The dipole moment μ_z of [CH₂CHCHOH]⁺ from energy bounds alone

C₃H₅O⁺ is the planar all-trans zigzag CH₂–CH–CH–OH, numbered 1 to 4 in that order. Its chain bonds lie in the yz plane at ±30° to +y, with the even atoms towards +z, and all its angles are 120°, with the zigzag continued by the H on O4. It has C1–C2 = 1.36, C2–C3 = 1.41, C3–O4 = 1.27, C–H = 1.09 and O–H = 0.97 Å. Ĥ is the Coulomb Hamiltonian of 4 π electrons (26 more are frozen) in 4 orbitals: π₁² π₂² of Hartree–Fock (RHF) in cc-pVDZ, and the 2 virtual π combinations closest to the STO-3G space. Its rounded integrals define a finite-basis problem, not the continuum one. Energies are in mEh, with totals counted from E(RHF) = −191.107 Eh. The Fock levels are π₁ −845 (74% on O4), π₂ −615 (52% on C2), π₃ −107 (48% on C3) and π₄ 122 (44% on C2). Percentages are uncertified weights of orbitals on atoms and, below, of vectors in excitations i → a of the RHF determinant (only the largest are listed).

ψ is the lowest of 20 ¹A′ states (in Cs), and A is the dipole moment μ_z, Σqz over all charges q, about the centre of nuclear charge (in D). Operators are projected on these states. Enclose ⟨A⟩ in ψ from the concavity of the lowest energy of Ĥ + λA, using a sharp floor under the second level and these trial states, found anew at each λ in fixed orbitals: Ritz vectors in the Hartree–Fock determinant's Krylov spaces. Bounds are rounded outwards. Widths are taken from the printed bounds; other table entries, intermediate steps and diagnostics use unrounded values.

As exceptions, the worked example's bounds on ⟨A⟩, its δ, each λ* and ratios quoted in the text come from the printed numbers. The Ritz bound U is rounded up, and Temple's L down.

Shell by shell, RHF gives 0.2508 (frozen electrons) − 2×0.8762 (π₁) − 2×0.5026 (π₂) ≈ −2.507. A's spectrum lies between A₋ = −6.4 and A₊ = 6.2. With ψ as a trial state, the lowest ¹A′ level of Ĥ + λ(A + 2.5) obeys E₀(λ) ≤ E₀(0) + λ(⟨A⟩ + 2.5). So ⟨A⟩ is enclosed by a Ritz bound U ≥ E₀(0) and Temple's L = E − σ²/(β − E) ≤ E₀(±λ), where E and σ are a trial state's mean energy and spread. β is the second level (at λ = 0, 88% π₂ → π₃) rounded down, and is proved by an untimed Cholesky factorization after lifting the lowest state. λ is in mEh per D.

Krylov 4 (4 functions) has U = −29.637. At λ = 10, L = −27.8822 − 11.988²/(259 + 27.8822) ≈ −28.384, so ⟨A⟩ ≥ −2.5 + (−28.384 + 29.637)/10 ≈ −2.38. At λ = −10, L = −33.9733 − 17.083²/(240 + 33.9733) ≈ −35.039, so ⟨A⟩ ≤ −2.5 + (−29.637 + 35.039)/10 ≈ −1.95.
λ | E | σ | β | L | ⟨A⟩
−50 | −77.499 | 24.0 | 172 | −79.811 | ≤ −1.49
−20 | −40.915 | 18.3 | 228 | −42.159 | ≤ −1.87
−10 | −33.973 | 17.1 | 240 | −35.039 | ≤ −1.95
−5 | −31.481 | 16.3 | 246 | −32.440 | ≤ −1.93
−2 | −30.297 | 15.7 | 249 | −31.183 | ≤ −1.72
0 | −29.637 | 15.3 | 250 | −30.471 | –
2 | −29.081 | 14.7 | 252 | −29.855 | ≥ −2.61
5 | −28.440 | 13.8 | 255 | −29.115 | ≥ −2.40
10 | −27.882 | 12.0 | 259 | −28.384 | ≥ −2.38
20 | −28.634 | 8.30 | 265 | −28.869 | ≥ −2.47
50 | −44.667 | 16.7 | 277 | −45.538 | ≥ −2.82

Summed over excited states, the uncertified curvature −E₀″(0) is χ = 2×0.484²/281 (88% π₂ → π₃) + 2×1.50²/414 (43% π₁ → π₃) + 2×0.646²/445 (42% π₂ → π₄) + 2×1.58²/559 (41% π₁ → π₄) + … ≈ 0.0255. If the uncertainty δ = U − L(0) = 0.834 and χ stayed constant, ±λ would give a width of 2δ/λ + χλ, which is least, 0.41, at λ* = √(1.668/0.0255) ≈ 8.1. Of the actual 0.43, rounding aside, about 62% comes from curvature, 23% from the errors of L and the rest from the error of U.

For each trial space, trying round λ in a range set by λ*, the excitation gap and A's spread, and with the width in units of 0.318, the distance from RHF's −2.507 to the uncertified true −2.189:
trial | dimension | ms each | δ | λ* | best λ tried | lower | upper | width
RHF | 1 | <0.1 | 110 | 93 | ±50 | −5.8 | 2.8 | 27
Krylov 2 | 2 | <0.1 | 9.9 | 28 | ±20 | −2.9 | −1.1 | 5.7
Krylov 4 | 4 | 0.2 | 0.83 | 8.1 | ±10 | −2.38 | −1.95 | 1.4
Krylov 6 | 6 | 0.2 | 0.063 | 2.2 | ±2 | −2.25 | −2.13 | 0.38
Krylov 8 | 8 | 0.3 | 0.0055 | 0.66 | ±0.5 | −2.207 | −2.171 | 0.11

From Krylov 4 to Krylov 8, δ shrinks 150-fold and the width 12-fold. The RHF value, −2.5068, is first excluded by Krylov 4, and Krylov 8 proves that correlation in this space raises ⟨A⟩ by 0.299 to 0.336 D. ⟨A⟩ is negative, as Krylov 2 is the first to prove. Of the uncertified shift, 0.318, changes of occupation (chiefly π₁ −0.018, π₂ −0.057, π₃ +0.047 and π₄ +0.028) supply 0.096. The other 0.222 is off-diagonal, A_pq times the density matrix, with its largest terms from π₂–π₄ (2×1.45×0.0254 ≈ 0.074), π₁–π₃ (2×0.791×0.0429 ≈ 0.068) and π₂–π₃ (2×0.442×0.0583 ≈ 0.052).

Varying C2–C3, with new orbitals but λ kept near its best value above, Krylov 8 gives:
C2–C3 | RHF value | β − U | δ | λ | lower | upper
1.20 Å | −2.49 | 288 | 0.0055 | ±0.5 | −2.191 | −2.155
1.41 Å | −2.51 | 280 | 0.0055 | ±0.5 | −2.207 | −2.171
1.60 Å | −2.55 | 280 | 0.0042 | ±0.5 | −2.268 | −2.238
1.70 Å | −2.57 | 287 | 0.0029 | ±0.5 | −2.286 | −2.261